A waveguide of width 5 with one bulge

x | 0 | 4 | 5 | 11 | 14 | 16
ceiling | 5 | 3 | 4 | 7 | 4 | 5
floor | 0 | 0 | 0 | 0 | 0 | 0

Two hard walls run straight between these heights, and level beyond them. Bound the eigenvalues λₙ of −∇² below the continuum.

Bounds are rounded outwards (lower ones down, upper ones up). Gaps and percentages come from the printed numbers, and those over 300% keep two significant digits.

The continuum's edge is π²/25 = 0.3947842. A cross-section of width w costs at least V = π²/w², so the lowest level of −f″ + Vf is a lower bound. Trial states f(x) times the local transverse ground state instead see W = V + (π²(a² + ab + b²)/3 + (a − b)²/4)/w², where a and b are the floor's and ceiling's slopes. So every level of −f″ + Wf is an upper bound (Born–Huang).

x | w | a, b | Ww²
0 to 4 | 5 to 3 | 0, −1/2 | 13π²/12 + 1/16 = 10.75
4 to 5 | 3 to 4 | 0, 1 | 4π²/3 + 1/4 = 13.41
5 to 11 | 4 to 7 | 0, 1/2 | 13π²/12 + 1/16 = 10.75
11 to 14 | 7 to 4 | 0, −1 | 4π²/3 + 1/4 = 13.41
14 to 16 | 4 to 5 | 0, 1/2 | 13π²/12 + 1/16 = 10.75

At the energy edge − κ², the solution that decays on the left starts with f′/f = κ. By Sturm, a level lies lower exactly if f has a node or ends with f′/f < −κ. In unit steps, integrate with each step's least V at κ = 0.27, and with its largest W at κ = 0. The integration carries unrounded values.

to x | w there | least V | f′/f | largest W | f′/f
1 | 9/2 | 0.395 | 0.270 | 0.531 | 0.130
2 | 4 | 0.487 | 0.340 | 0.672 | 0.344
3 | 7/2 | 0.617 | 0.465 | 0.878 | 0.587
4 | 3 | 0.806 | 0.630 | 1.195 | 0.835
5 | 4 | 0.617 | 0.571 | 1.490 | 1.018
6 | 9/2 | 0.487 | 0.472 | 0.672 | 0.658
7 | 5 | 0.395 | 0.372 | 0.531 | 0.484
8 | 11/2 | 0.326 | 0.274 | 0.430 | 0.351
9 | 6 | 0.274 | 0.177 | 0.356 | 0.230
10 | 13/2 | 0.234 | 0.072 | 0.299 | 0.105
11 | 7 | 0.201 | −0.049 | 0.255 | −0.038
12 | 6 | 0.201 | −0.184 | 0.372 | −0.063
13 | 5 | 0.274 | −0.287 | 0.536 | 0.077
14 | 4 | 0.395 | −0.299 | 0.838 | 0.436
15 | 9/2 | 0.487 | −0.198 | 0.672 | 0.493
16 | 5 | 0.395 | −0.158 | 0.531 | 0.424

The first ends above −0.27 with no node, so no level is below 0.3218. The second fails to show binding. These and finer steps give these levels, where with V only the first is a bound:

step | levels with V | with W
1 | 0.3238 | unbound
1/4 | 0.3471 | unbound
1/32 | 0.3545 | unbound

Cutting off a lead 1.5 widths down with a Robin wall of coefficient κ leaves a tail that costs at least its threshold minus κ². So λₙ is at least the smaller of that and the cut region's n-th level, which finite elements bound by Lehmann–Goerisch. The same functions, with tails that decay at the rate κ, give upper bounds. Binding is the edge minus the upper bound.

n | κ | lower | upper | binding/edge | gap/binding
1 | 0.09055 | 0.386576 | 0.386582 | 2.08% | 0.073%

Neumann cuts at x = 0 and 16 leave level 2 at or above 0.5903, so exactly one level lies below the edge. Of the binding energy of λ₁, in steps of 1/32, V gives 490%, and W gives nothing.